Glauber dynamics of the Ising ferromagnet in a field on the cubic lattice

Every site of the cubic lattice (each site has 6 neighbours) has a spin + or −. A configuration's weight has a factor 4/3 per bond with equal spins and 2 per +. At rate 1 each site is redrawn given the rest. Bound the generator's least nonzero decay rate Δ, for all large periodic systems whose sides are multiples of 6 cells.

All bounds and ranges are rounded outwards (lower limits down, upper ones up). The percentage width comes from the printed bounds.

Dobrushin's bound. A one-site difference between two coupled copies heals at rate 1. It spreads to a neighbour no faster than its influence, the total variation by which it changes that neighbour's law. So Δ ≥ 1 − Σ influence. Throughout, outside neighbours are treated as independent, even if shared or adjacent, which only adds cases. A site's law, as one neighbour (the partner) changes, with one row for each value of its odds:
other neighbours | odds +:− without the partner | P(+) if the partner is +, − | influence (decimals rounded up)
+++++ | 2048:243 | 8192/8921, 512/593 | 0.0549
++++− | 128:27 | 512/593, 32/41 | 0.0830
+++−− | 8:3 | 32/41, 2/3 | 14/123
++−−− | 3:2 | 2/3, 9/17 | 7/51
+−−−− | 27:32 | 9/17, 81/209 | 504/3553
−−−−− | 243:512 | 81/209, 729/2777 | 0.1251
With the largest influences rounded up, 1 − (6·0.1419) gives Δ ≥ 0.1486.

Pairs. Minus the generator is a sum H of projectors hₓ = 1 − (conditional average over site x), which commute unless adjacent, so H² ≥ H + Σ{h,h′} over bonds. Also {h,h′} ≥ −c(h + h′), with c the two sites' maximal correlation given the rest. The largest distinct values:
their odds without each other | joint weights | c²
27:32, 27:32 | [[729,648], [648,1024]] | 326592²/(1377·1672·1377·1672) = 0.02012
So the largest c equals the largest influence, and this gains nothing on Dobrushin.

The coefficient of h may depend on the other sites, which h leaves alone. An exact check shows {h,h′} + ah + a′h′ ≥ 0 with these a, listed by the site's odds without its partner, for partner +, −:
2048:243 → 0.116, −0.006; 128:27 → 0.141, 0.004; 243:512 → 0.298, 0.116; 8:3 → 0.172, 0.027; 27:32 → 0.241, 0.08; 3:2 → 0.206, 0.054
Over its bonds, a site's a add up to 6·0.116 = 0.696 amid ++++++; −0.006 + 5·0.141 = 0.699 amid +++++−; 2·0.004 + 4·0.172 = 0.696 amid ++++−−; 3·0.027 + 3·0.206 = 0.699 amid +++−−−; 2·0.241 + 4·0.054 = 0.698 amid ++−−−−; 0.298 + 5·0.08 = 0.698 amid +−−−−−; 6·0.116 = 0.696 amid −−−−−−. The largest possible sum is 0.699, so Δ ≥ 0.301.

Clusters. A semidefinite program shares the products in H² among the bonds and the connected sets of k sites, so that each set's Σb{h,h′} + Σah is ≥ 0 for every boundary. Then Δ ≥ 1 − Σa, summed over the sets that contain a site.
k | shapes | boundary cases | Δ ≥ (each a constant) | Δ ≥ (each a depends on the neighbours) | unknowns in the latter | seconds
2 | 1 | 21 | 0.1488 | 0.306 | 12 | 0.04
3 | 1 | 126 | 0.155 | 0.337 | 41 | 0.2
4 | 3 | 830 | 0.167 | 0.368 | 95 | 7
Without the positive products of non-neighbours, k = 4 gives 0.326.

Upper bound. Δ ≤ ⟨H²⟩/⟨H⟩ for any test function. Take Σεₓuₓ, with u = 1, −1 on +, − and ε of one sign. With dₓ = hₓuₓ, the ratio is 1 + 2Σ_bonds Re(ε*ε′)⟨dd′⟩/Σ_sites |ε|²⟨d²⟩. Each average lies between its extremes over all boundary conditions of a surrounding patch:
patch | ⟨d²⟩ | ⟨dd′⟩ | Δ ≤
12 sites (0.02 s) | 0.405 to 0.863 | −0.112 to −0.027 | 0.813
14 sites (0.03 s) | 0.41 to 0.839 | −0.108 to −0.028 | 0.800
20 sites (2 s) | 0.423 to 0.748 | −0.0946 to −0.0292 | 0.766
Per cell, the last is 1 + (−6·0.0292)/(0.748). So 0.368 ≤ Δ ≤ 0.766, a width of 52% of the upper bound.